Binary alloy on the spinel cation lattice, with V₁, V₂, V₄, V₅, ε_A and ε_B

The infinite spinel cation lattice has sites (1,1,−3), (3,−1,−1) of type A and (0,0,0), (2,2,0), (2,0,2), (0,2,2) of type B, repeated with periods (4,4,0), (4,0,4) and (0,4,4), with metric R² = x² + y² + z². Each site has an occupation n = 0 or 1, and H = Σ V nᵢnⱼ, counting each pair once, with couplings labelled by symmetry class. A solute atom also costs ε_A on type A and ε_B on type B. A solute atom has n = 1, and a host atom n = 0.

class | R² | example | pairs per site
1 | 8 | (0,0,0) to (2,2,0), B–B | 2
2 | 11 | (−3,1,1) to (0,0,0), A–B | 4
4 | 24 | (0,0,0) to (4,−2,2), B–B | 4
5 | 27 | (5,1,1) to (0,0,0), A–B | 4

Bound the least energy per site E₀ at each concentration θ from 0 to 1, for (V₁, V₂, V₄, V₅, ε_A, ε_B) = (3, 1, −1, 1, 0, 3), (5, 4, −3, 1, 5, 0), (12, 3, 3, 3, 7, 0), (4, 1, 1, 2, 0, 0), (3, 2, 1, 3, 0, 1) and (8, −6, 2, −3, 5, 0).

With spatial averages θ = ⟨n⟩ and P = ⟨nᵢnⱼ⟩, the energy per site is E = 2V₁P₁ + 4V₂P₂ + 4V₄P₄ + 4V₅P₅ + (1/3)ε_A θ_A + (2/3)ε_B θ_B. An inequality that holds in every state of a small cluster can be averaged over all the cluster's symmetry images. That makes it a linear constraint on these moments in any configuration, periodic or not. Below, a, b, c, … are the values on a cluster's sites, in order, and brackets give the classes of their pairs. Coexisting domains of two structures attain the chord between their points (θ, E). Kanamori's method proves a chord to be E₀ by writing E minus the chord as a sum of nonnegative terms. Overall θ = (θ_A + 2θ_B)/3.

For (3, 1, −1, 1, 0, 3), E = 2θ_B + 6P₁ + 4P₂ − 4P₄ + 4P₅. A search of periodic cells suggests these structures, with moments (θ_A, θ_B, P₁, P₂, P₄, P₅):
I: the pure host; (0, 0, 0, 0, 0, 0); θ = 0, E = 0
II: solute atoms on type A and host atoms on type B; (1, 0, 0, 0, 0, 0); θ = 1/3, E = 0
III: host atoms on type A and solute atoms on type B; (0, 1, 1, 0, 1, 0); θ = 2/3, E = 4
IV: the pure solute; (1, 1, 1, 1, 1, 1); θ = 1, E = 12

On the triangle a (0,0,0), b (2,2,0), c (4,−2,2) [types BBB; ab in class 1; ac, bc in 4], the integer N = a+b−c has ⟨N⟩ = θ_B and ⟨N²⟩ = 3θ_B + 2P₁ − 4P₄, so N(N−1) ≥ 0 gives L₁ = θ_B + P₁ − 2P₄ ≥ 0.
Chord I–II is exact, as E = 2L₁ + 4P₁ + 4P₂ + 4P₅ ≥ 0.
On the triangle a (0,0,0), b (5,1,1), c (0,2,2) [types BAB; ac in 1; ab, bc in 5], (a+b+c−1)(a+b+c−2) ≥ 0 gives L₂ = 1 − θ_A − 2θ_B + P₁ + 2P₅ ≥ 0.
On (0,0,0), (−3,1,1), (0,2,2) [types BAB; ac in 1; ab, bc in 2], (a+b+c−1)(a+b+c−2) ≥ 0 gives L₃ = 1 − θ_A − 2θ_B + P₁ + 2P₂ ≥ 0.
Chord II–III is exact, as E − (12θ − 4) = 2L₁ + 2L₂ + 2L₃ ≥ 0.
On (0,0,0), (5,1,1) [types BA; in class 5], L₄ = ⟨(1−a)(1−b)⟩ = 1 − θ_A − θ_B + P₅ ≥ 0.
On (0,0,0), (−3,1,1) [types BA; in class 2], L₅ = ⟨(1−a)(1−b)⟩ = 1 − θ_A − θ_B + P₂ ≥ 0.
On (0,0,0), (2,2,0) [types BB; in class 1], L₆ = ⟨(1−a)(1−b)⟩ = 1 − 2θ_B + P₁ ≥ 0.
Chord III–IV is exact, as E − (24θ − 12) = 2L₁ + 4L₄ + 4L₅ + 4L₆ ≥ 0.

The formation energies E − 12θ are −4 (II) and −4 (III). A linear program at fixed θ also bounds E₀, starting from the range that the one-site moments leave each term alone (Fréchet's inequalities). The table gives its bound at the θ of II and III as larger clusters are admitted, and the worst gap there, relative to the 16/9 by which II beats a random arrangement with the same θ, which has E = 16/9.

θ | 1/3 | 2/3 | gap
each term alone (Fréchet) | −1 | 3 | 56%
plus L on ≤ 3 sites | 0 | 4 | 0

For (5, 4, −3, 1, 5, 0), E = (5/3)θ_A + 10P₁ + 16P₂ − 12P₄ + 4P₅. The candidates are:
I: θ = 0, E = 0
V: solute atoms only at (4,2,−2), (0,0,0), (−2,4,2), (2,−2,4), with periods (8,0,0), (0,8,0), (0,0,8) (24-site cell, space group P4₃32); (0, 1/4, 0, 0, 1/8, 0); θ = 1/6, E = −3/2
VI: solute atoms only where 2x + y ≡ 0, 2 mod 8 (12-site cell, space group P4₃22); (0, 1/2, 1/6, 0, 1/3, 0); θ = 1/3, E = −7/3
VII: solute atoms only at (−2,0,−2), (4,2,−2), (2,4,−2), (−2,−2,0), (0,0,0), (4,4,0), (4,−2,2), (2,0,2), (0,2,2), (2,−2,4), (−2,2,4), (0,4,4), with periods (8,0,0), (0,8,0), (0,0,8) (24-site cell, space group P4₁32); (0, 3/4, 1/2, 0, 5/8, 0); θ = 1/2, E = −5/2
III: θ = 2/3, E = −2
IV: θ = 1, E = 59/3

Chord I–V is exact, as E + 9θ = 6L₁ + (14/3)θ_A + 4P₁ + 16P₂ + 4P₅ ≥ 0.
On the regular tetrahedron a (0,0,0), b (2,2,0), c (2,0,2), d (0,2,2) [types BBBB; all pairs in class 1], N = a+b+c+d has ⟨N⟩ = 4θ_B and ⟨N²⟩ = 4θ_B + 12P₁, so (N−1)(N−2) ≥ 0 gives L₇ = 1 − 4θ_B + 6P₁ ≥ 0.
Chord V–VI is exact, as E − (−5θ − 2/3) = 6L₁ + (2/3)L₇ + (10/3)θ_A + 16P₂ + 4P₅ ≥ 0.
On the sites of L₇, N = a+b+c+d has ⟨N⟩ = 4θ_B and ⟨N²⟩ = 4θ_B + 12P₁, so (N−2)(N−3) ≥ 0 gives L₈ = 3 − 8θ_B + 6P₁ ≥ 0.
Chord VI–VII is exact, as E − (−θ − 2) = 6L₁ + (2/3)L₈ + 2θ_A + 16P₂ + 4P₅ ≥ 0.
Chord VII–III is exact, as E − (3θ − 4) = 6L₁ + 4L₆ + (2/3)θ_A + 16P₂ + 4P₅ ≥ 0.
Chord III–IV is exact, as E − (65θ − 136/3) = 4L₄ + 16L₅ + 10L₆ + (10/3)(1 − θ_B) + 12(1 − P₄) ≥ 0.
The formation energies E − (59/3)θ are −43/9 (V), −80/9 (VI), −37/3 (VII) and −136/9 (III).

For (12, 3, 3, 3, 7, 0), E = (7/3)θ_A + 24P₁ + 12P₂ + 12P₄ + 12P₅. The candidates are:
I: θ = 0, E = 0
VIII: solute atoms only where x + y − z ≡ 4 mod 8 (6-site cell, space group R-3m); (0, 1/4, 0, 0, 0, 0); θ = 1/6, E = 0
II: θ = 1/3, E = 7/3
IX: solute atoms only where x − y − z ≡ 3, 4, 5 mod 8 (6-site cell, space group R-3m); (1, 1/4, 0, 1/4, 0, 1/4); θ = 1/2, E = 25/3
X: host atoms only where z ≡ 0 mod 4 (6-site cell, space group Imma); (1, 1/2, 1/6, 1/2, 1/6, 1/2); θ = 2/3, E = 61/3
XI: host atoms only where x − y − z ≡ 4 mod 8 (6-site cell, space group R-3m); (1, 3/4, 1/2, 3/4, 1/2, 3/4); θ = 5/6, E = 115/3
IV: θ = 1, E = 187/3

Chord I–VIII is exact, as E = (7/3)θ_A + 24P₁ + 12P₂ + 12P₄ + 12P₅ ≥ 0.
On a (0,0,0), b (2,2,0), c (−3,1,1), d (2,0,2), e (0,2,2) [types BBABB; ab, ad, ae, bd, be, de in 1; ac, ce in 2; bc, cd in 5], N = a+b+c+d+e has ⟨N⟩ = θ_A + 4θ_B and ⟨N²⟩ = θ_A + 4θ_B + 12P₁ + 4P₂ + 4P₅, so (N−1)(N−2) ≥ 0 gives L₉ = 1 − θ_A − 4θ_B + 6P₁ + 2P₂ + 2P₅ ≥ 0.
Chord VIII–II is exact, as E − (14θ − 7/3) = (7/3)L₉ + 10P₁ + (22/3)P₂ + 12P₄ + (22/3)P₅ ≥ 0.
Chord II–IX is exact, as E − (36θ − 29/3) = (11/3)L₂ + (11/3)L₃ + (7/3)L₉ + (8/3)P₁ + 12P₄ ≥ 0.
On the sites of L₅, L₁₀ = ⟨a(1−b)⟩ = θ_B − P₂ ≥ 0.
On a (−2,−2,0), b (0,0,0), c (−3,1,1), d (2,0,2), e (0,2,2) [types BBABB; ab, bd, be, de in 1; ac, bc, ce in 2; ad, ae in 4; cd in 5], N = a+b+c+d+e has ⟨N⟩ = θ_A + 4θ_B and ⟨N²⟩ = θ_A + 4θ_B + 8P₁ + 6P₂ + 4P₄ + 2P₅, so (N−2)(N−3) ≥ 0 gives L₁₁ = 3 − 2θ_A − 8θ_B + 4P₁ + 3P₂ + 2P₄ + P₅ ≥ 0.
Chord IX–X is exact, as E − (72θ − 83/3) = 6L₄ + 6L₁₀ + 6L₁₁ + (11/3)(1 − θ_A) ≥ 0.
On the tetrahedron a (−2,−2,0), b (0,0,0), c (2,0,2), d (0,2,2) [types BBBB; ab, bc, bd, cd in 1; ac, ad in 4], N = a+b+c+d has ⟨N⟩ = 4θ_B and ⟨N²⟩ = 4θ_B + 8P₁ + 4P₄, so (N−2)(N−3) ≥ 0 gives L₁₂ = 3 − 8θ_B + 4P₁ + 2P₄ ≥ 0.
Chord X–XI is exact, as E − (108θ − 155/3) = 12L₄ + 12L₅ + 6L₁₂ + (29/3)(1 − θ_A) ≥ 0.
On (0,0,0), (4,−2,2) [types BB; in class 4], L₁₃ = ⟨(1−a)(1−b)⟩ = 1 − 2θ_B + P₄ ≥ 0.
Chord XI–IV is exact, as E − (144θ − 245/3) = 12L₄ + 12L₅ + 24L₆ + 12L₁₃ + (65/3)(1 − θ_A) ≥ 0.
The formation energies E − (187/3)θ are −187/18 (VIII), −166/9 (II), −137/6 (IX), −191/9 (X) and −245/18 (XI).

For (4, 1, 1, 2, 0, 0), E = 8P₁ + 4P₂ + 4P₄ + 8P₅. The candidates are:
I: θ = 0, E = 0
II: θ = 1/3, E = 0
IX: θ = 1/2, E = 3
X: θ = 2/3, E = 8
XI: θ = 5/6, E = 15
IV: θ = 1, E = 24

Chord I–II is exact, as E = 8P₁ + 4P₂ + 4P₄ + 8P₅ ≥ 0.
Chord II–IX is exact, as E − (18θ − 6) = (8/3)L₂ + (4/3)L₃ + (4/3)L₄ + (2/3)L₉ + 4P₄ ≥ 0.
Chord IX–X is exact, as E − (30θ − 12) = 6L₄ + 2L₁₀ + 2L₁₁ ≥ 0.
Chord X–XI is exact, as E − (42θ − 20) = 8L₄ + 4L₅ + 2L₁₂ + 2(1 − θ_A) ≥ 0.
Chord XI–IV is exact, as E − (54θ − 30) = 8L₄ + 4L₅ + 8L₆ + 4L₁₃ + 6(1 − θ_A) ≥ 0.
The formation energies E − 24θ are −8 (II), −9 (IX), −8 (X) and −5 (XI).

For (3, 2, 1, 3, 0, 1), E = (2/3)θ_B + 6P₁ + 8P₂ + 4P₄ + 12P₅. The candidates are:
I: θ = 0, E = 0
II: θ = 1/3, E = 0
IX: θ = 1/2, E = 31/6
III: θ = 2/3, E = 32/3
XI: θ = 5/6, E = 41/2
IV: θ = 1, E = 92/3

Chord I–II is exact, as E = (2/3)θ_B + 6P₁ + 8P₂ + 4P₄ + 12P₅ ≥ 0.
On (0,0,0), (5,1,1), (4,−2,2) [types BAB; bc in 2; ac in 4; ab in 5], (a+b+c−1)(a+b+c−2) ≥ 0 gives L₁₄ = 1 − θ_A − 2θ_B + P₂ + P₄ + P₅ ≥ 0.
Chord II–IX is exact, as E − (31θ − 31/3) = (11/3)L₂ + 2L₃ + (2/3)L₄ + 4L₁₄ + (1/3)P₁ ≥ 0.
On a (0,−2,−2), b (3,−1,−1), c (0,0,0), d (2,2,0), e (2,0,2) [types BABBB; ac, cd, ce, de in 1; ab, bc, bd, be in 2; ad, ae in 4], N = a+2b+c+d+e has ⟨N⟩ = 2θ_A + 4θ_B and ⟨N²⟩ = 4θ_A + 4θ_B + 8P₁ + 16P₂ + 4P₄, so (N−3)(N−4) ≥ 0 gives L₁₅ = 6 − 5θ_A − 12θ_B + 4P₁ + 8P₂ + 2P₄ ≥ 0.
Chord IX–III is exact, as E − (33θ − 34/3) = (11/3)L₂ + L₃ + (4/3)L₄ + (10/3)L₁₄ + (1/3)L₁₅ ≥ 0.
On the sites of L₁₅, N = a+b+c+d+e has ⟨N⟩ = θ_A + 4θ_B and ⟨N²⟩ = θ_A + 4θ_B + 8P₁ + 8P₂ + 4P₄, so (N−3)(N−4) ≥ 0 gives L₁₆ = 6 − 3θ_A − 12θ_B + 4P₁ + 4P₂ + 2P₄ ≥ 0.
Chord III–XI is exact, as E − (59θ − 86/3) = 12L₄ + (20/3)L₅ + (14/3)L₆ + (10/3)L₁₃ + (1/3)L₁₆ ≥ 0.
Chord XI–IV is exact, as E − (61θ − 91/3) = 12L₄ + 8L₅ + 6L₆ + 4L₁₃ + (1/3)(1 − θ_A) ≥ 0.
The formation energies E − (92/3)θ are −92/9 (II), −61/6 (IX), −88/9 (III) and −91/18 (XI).

For (8, −6, 2, −3, 5, 0), E = (5/3)θ_A + 16P₁ − 24P₂ + 8P₄ − 12P₅. The candidates are:
I: θ = 0, E = 0
X: θ = 2/3, E = −37/3
XI: θ = 5/6, E = −40/3
IV: θ = 1, E = −31/3

On the sites of L₄, L₁₇ = ⟨a(1−b)⟩ = θ_B − P₅ ≥ 0.
On the tetrahedron a (−4,2,−2), b (0,0,0), c (−3,1,1), d (−2,4,2) [types BBAB; ac, bc, cd in 2; ab, ad, bd in 4], N = a+b−c+d has ⟨N⟩ = −θ_A + 3θ_B and ⟨N²⟩ = θ_A + 3θ_B − 6P₂ + 6P₄, so N(N−1) ≥ 0 gives L₁₈ = θ_A − 3P₂ + 3P₄ ≥ 0.
On the tetrahedron a (0,0,0), b (2,2,0), c (−3,1,1), d (2,0,2) [types BBAB; ab, ad, bd in 1; ac in 2; bc, cd in 5], N = a+b−c+d has ⟨N⟩ = −θ_A + 3θ_B and ⟨N²⟩ = θ_A + 3θ_B + 6P₁ − 2P₂ − 4P₅, so N(N−1) ≥ 0 gives L₁₉ = θ_A + 3P₁ − P₂ − 2P₅ ≥ 0.
On the sites of L₁₁, N = a+b−c+d+e has ⟨N⟩ = −θ_A + 4θ_B and ⟨N²⟩ = θ_A + 4θ_B + 8P₁ − 6P₂ + 4P₄ − 2P₅, so N(N−1) ≥ 0 gives L₂₀ = θ_A + 4P₁ − 3P₂ + 2P₄ − P₅ ≥ 0.
Chord I–X is exact, as E + (37/2)θ = (193/18)L₁₀ + (29/18)L₁₇ + (23/9)L₁₈ + (46/9)L₁₉ + (1/6)L₂₀ ≥ 0.
On the sites of L₁₁, N = a+b−c+d+e has ⟨N⟩ = −θ_A + 4θ_B and ⟨N²⟩ = θ_A + 4θ_B + 8P₁ − 6P₂ + 4P₄ − 2P₅, so (N−1)(N−2) ≥ 0 gives L₂₁ = 1 + 2θ_A − 4θ_B + 4P₁ − 3P₂ + 2P₄ − P₅ ≥ 0.
Chord X–XI is exact, as E − (−6θ − 25/3) = 12L₁₀ + 8L₁₇ + 4L₂₁ + (13/3)(1 − θ_A) ≥ 0.
Chord XI–IV is exact, as E − (18θ − 85/3) = 16L₆ + 24L₁₀ + 8L₁₃ + 12L₁₇ + (13/3)(1 − θ_A) ≥ 0.
The formation energies E + (31/3)θ are −49/9 (X) and −85/18 (XI).

The searches whose results were kept took 1 s.